Exactly solvable pieces for the mixed-spin (1/2, 1) Heisenberg model on a bond-depleted triangular lattice, J = (1, 1, 1, 1)

Spins 1/2 (A sites) and 1 (B sites) sit on an infinite triangular lattice with 1/6 of its bonds removed. Its 2D cell has four sites (A1, A2, B1, B2), and B1(1,0) is B1 shifted by (1,0) cells. Each cell's ten bonds form four symmetry classes:
class 1, J₁ = 1: A1–B1, A1–B1(1,0), A2–B2, A2–B2(−1,0) (making chains)
class 2, J₂ = 1: A1–A2, A1–A2(1,0) (making chains)
class 3, J₃ = 1: A1–B2, A2–B1 (making dimers)
class 4, J₄ = 1: A1–B2(0,1), A2–B1(0,−1) (making dimers)
H = Σ J Sᵢ·Sⱼ counts each bond once, with ħ = 1. Bound the ground-state energy per site, e.

Decimal bounds are rounded outwards (lower ones down, upper ones up). Gaps and percentages come from the printed numbers.

Let cₖ be the mean of ⟨S·S⟩ over class k. The classes have 1, 1/2, 1/2 and 1/2 bonds per site, so e = c₁ + (1/2)c₂ + (1/2)c₃ + (1/2)c₄. An operator inequality on a small piece, averaged over its symmetry copies, constrains c₁, c₂, c₃ and c₄ in any state. Minimizing e under such constraints gives a lower bound. A piece's sites are numbered as listed, and a sum of spins shares its letter with its quantum number.

Single bonds allow −1 ≤ c₁, c₃, c₄ ≤ 1/2 for spins 1/2 and 1 and −3/4 ≤ c₂ ≤ 1/4 for spins 1/2 and 1/2, so e ≥ −19/8, with the optimum c = (−1, −3/4, −1, −1).

Stars.
(a) On the four-arm star {A1, B1, B2, B1(1,0), B2(0,1)}, K = S₂+S₃+S₄+S₅ and T = S₁+K give S₁·K = (1/2)T(T+1) − (1/2)K(K+1) − 3/8, with minimum −5/2 at (K, T) = (4, 7/2) (next −2 at (3, 5/2), then −3/2 at (2, 3/2)). Its bonds 1–2, 1–4 (class 1), 1–3 (class 3) and 1–5 (class 4) give 2c₁ + c₃ + c₄ ≥ −5/2, which the last optimum's −4 violates.
(b) On the six-arm star {A1, A2, A2(1,0), B1, B2, B1(1,0), B2(0,1)}, K = S₂+…+S₇ and T = S₁+K give S₁·K = (1/2)T(T+1) − (1/2)K(K+1) − 3/8, with minimum −3 at (K, T) = (5, 9/2) (next −5/2 at (4, 7/2), then −2 at (3, 5/2)). Its bonds 1–4, 1–6 (class 1), 1–2, 1–3 (class 2), 1–5 (class 3) and 1–7 (class 4) give 2c₁ + 2c₂ + c₃ + c₄ ≥ −3, which the last optimum's −11/2 violates.
By (a) and (b), e = (1/4)(2c₁ + c₃ + c₄) + (1/4)(2c₁ + 2c₂ + c₃ + c₄) ≥ −5/8 − 3/4 = −11/8, now at c = (−3/4, −1/4, −1/2, −1/2).

Simplices gain nothing, as c = (−3/4, −1/4, −1/2, −1/2) still satisfies the one inequality kept for these pieces: c₁ + c₂ + c₃ ≥ −7/4, from equal weights on the triangle {A1, A2, B2}.

Complete multipartite pieces gain nothing, as c = (−1/2, −1/4, −1/2, −1) has the same energy and satisfies the earlier ones and all 4 inequalities kept for these pieces, which aren't listed here.

Pieces with weighted inner bonds.
(c) On the 5-site piece {A1, B2(0,1), A2, B1, B2}, K = S₄+S₅, L = S₃+K, M = S₂+L and T = S₁+M give 5S₁·M + S₃·K = (5/2)T(T+1) − (5/2)M(M+1) + (1/2)L(L+1) − (1/2)K(K+1) − 9/4, with minimum −41/4 at (K, L, M, T) = (2, 3/2, 5/2, 2) and (2, 5/2, 7/2, 3) (next −33/4 at (1, 3/2, 5/2, 2)). Its bonds 1–4, 3–5 (class 1), 1–3 (class 2), 1–5, 3–4 (class 3) and 1–2 (class 4), counted with their weights, give 6c₁ + 5c₂ + 6c₃ + 5c₄ ≥ −41/4, which the last optimum's −49/4 violates.
(d) On the 7-site piece {A1, B1, B2(0,1), A2, B2, A2(1,0), B1(1,0)}, K = S₄+S₅, L = S₆+S₇, M = S₂+S₃+K+L and T = S₁+M give 3S₁·M + S₆·S₇ + S₄·S₅ = (3/2)T(T+1) − (3/2)M(M+1) + (1/2)L(L+1) + (1/2)K(K+1) − 31/8, with minimum −8 at (K, L, M, T) = (1/2, 1/2, 3, 5/2), (1/2, 3/2, 4, 7/2) and (3/2, 3/2, 5, 9/2) (next −13/2), up to swapping like groups of sites. Its bonds 1–2, 1–7, 4–5 (class 1), 1–4, 1–6 (class 2), 1–5, 6–7 (class 3) and 1–3 (class 4), counted with their weights, give 7c₁ + 6c₂ + 4c₃ + 3c₄ ≥ −8, which the last optimum's −10 violates.
The new optimum also rests on a piece of an earlier kind.
(e) On the three-arm star {A1, B1, B1(1,0), B2(0,1)}, K = S₂+S₃+S₄ and T = S₁+K give S₁·K = (1/2)T(T+1) − (1/2)K(K+1) − 3/8, with minimum −2 at (K, T) = (3, 5/2) (next −3/2 at (2, 3/2), then −1 at (1, 1/2)). Its bonds 1–2, 1–3 (class 1) and 1–4 (class 4) give 2c₁ + c₄ ≥ −2, which the last optimum's −2 just meets.
By (e), (a), (c) and (d), e = (5/58)(2c₁ + c₄) + (7/58)(2c₁ + c₃ + c₄) + (1/58)(6c₁ + 5c₂ + 6c₃ + 5c₄) + (2/29)(7c₁ + 6c₂ + 4c₃ + 3c₄) ≥ −5/29 − 35/116 − 41/232 − 16/29 = −279/232, now at c = (−33/58, 11/116, −1/2, −25/29).

Trial states give upper bounds.
Put B1 and B2 down and A1 and A2 up in every cell. Then 4 of 4, 0 of 2, 2 of 2 and 2 of 2 bonds are antiparallel, so c = (−1/2, 1/4, −1/2, −1/2) and e ≤ −7/8 = −0.875.
On each antiparallel bond, with i up and j down, now apply exp(−2iθ SˣᵢSʸⱼ), and write s = sin θ, u = cos θ. These gates commute, and a partner of spin S shortens a site's mean spin by u^(2S). Summing 2S over a site's partners gives m = 8 (A1, A2) and 4 (B1, B2). With g = uᵐ⁻¹, a gated bond's ⟨S·S⟩ is multiplied by gᵢgⱼ + s(gᵢ + gⱼ), and any other's by u^(2S) for each partner that its ends don't share:
  c₁ = −(1/2)u¹⁰ − (1/2)su³ − (1/2)su⁷
  c₂ = (1/4)u⁸
  c₃ = −(1/2)u¹⁰ − (1/2)su³ − (1/2)su⁷
  c₄ = −(1/2)u¹⁰ − (1/2)su³ − (1/2)su⁷
At s = 0.19, c ≈ (−0.58947, 0.21581, −0.58947, −0.58947) and e ≤ −1.0710.
Or isolate the square {A1, A2(0,1), B1, B2(0,1)}, repeated in every cell. Rotation-averaged ground states make all other bonds vanish. On {A1, A2(0,1), B1, B2(0,1)}, K = S₁+S₂, L = S₃+S₄ and T = K+L give K·L = (1/2)T(T+1) − (1/2)L(L+1) − (1/2)K(K+1), with minimum −3 at (K, L, T) = (1, 2, 1). So e ≤ (−3)/4 = −3/4 = −0.75.

Each row keeps the pieces above it, except in the last column. Gaps run from the exact fractions above to the −1.0710 of the gated state, relative to its magnitude.
pieces added | inequalities kept for these pieces (the strongest for each left side) | e ≥ | gap | e ≥ from these and single bonds
single bonds | 8 | −2.3750 | 122% | −2.3750
stars | 28 | −1.3750 | 28% | −1.3750
simplices | 1 | −1.3750 | 28% | −1.8750
complete multipartite pieces | 4 | −1.3750 | 28% | −1.5000
pieces with weighted inner bonds | 88 | −1.2026 | 12% | −1.2424
The last column also rests on:
  2c₁ + 2c₄ ≥ −3, from equal weights on the square {A1, A2(0,1), B1, B2(0,1)} (opposite corners first)
  2c₁ + 2c₂ + c₃ ≥ −2, from equal weights on the braced square {A1, B2, A2, A2(1,0)}
  6c₁ + 3c₂ + c₃ + 3c₄ ≥ −25/4, from weights 3 (1–2, 1–3, 1–4, 1–5) and 1 (4–5) on the 5-site piece {A1, B1(1,0), B2(0,1), A2, B1}
  for simplices, e = (1/2)c₁ + (1/2)c₄ + (1/2)(c₁ + c₂ + c₃) ≥ −1/2 − 1/2 − 7/8 = −15/8
  for complete multipartite pieces, e = (1/4)c₃ + (1/4)(2c₁ + 2c₄) + (1/4)(2c₁ + 2c₂ + c₃) ≥ −1/4 − 3/4 − 1/2 = −3/2
  for pieces with weighted inner bonds, e = (12/49)(−c₂) + (5/98)(6c₁ + 3c₂ + c₃ + 3c₄) + (1/49)(6c₁ + 5c₂ + 6c₃ + 5c₄) + (4/49)(7c₁ + 6c₂ + 4c₃ + 3c₄) ≥ −3/49 − 125/392 − 41/196 − 32/49 = −487/392
Of the inequalities kept in all rows together, 112 aren't printed above, as no bound in the table needs them.

So −1.2026 ≤ e ≤ −1.0710. The gated state leaves slack 0.2316 in (e), 0.1421 in (a), 1.3081 in (c) and 1.0423 in (d). Multiplied by 5/58, 7/58, 1/58 and 2/29, that is 15%, 13%, 17% and 55% of the gap of 0.1316. With e ≤ −1.0710, single bonds and the lettered inequalities force c₁ ≤ −0.213; c₂ ≥ −0.466; c₃ ≤ 0.324.

Varying J₃ alone also uses:
  6c₁ + 3c₂ + c₃ + 3c₄ ≥ −25/4, as above
  6c₁ + 6c₂ + 5c₃ + 3c₄ ≥ −8, from weights 3 (1–2, 1–3, 1–4, 1–5, 1–6, 1–7) and 1 (4–5, 6–7) on the 7-site piece {A1, B2, B2(0,1), A2, B1, A2(1,0), B1(1,0)}
The bound is then a broken line:
J₃ | optimal c | e ≥
0 to 1/3 | (−1/2, −1/4, 1/2, −1) | −9/8 + (1/4)J₃
1/3 to 22/29 | (−41/74, 11/148, −35/74, −33/37) | −285/296 − (35/148)J₃
22/29 to 34/29 | (−33/58, 11/116, −1/2, −25/29) | −221/232 − (1/4)J₃
34/29 to 4/3 | (−4/7, 3/28, −4/7, −11/14) | −51/56 − (2/7)J₃
4/3 to 2 | (−1/2, 1/4, −1, −1/2) | −5/8 − (1/2)J₃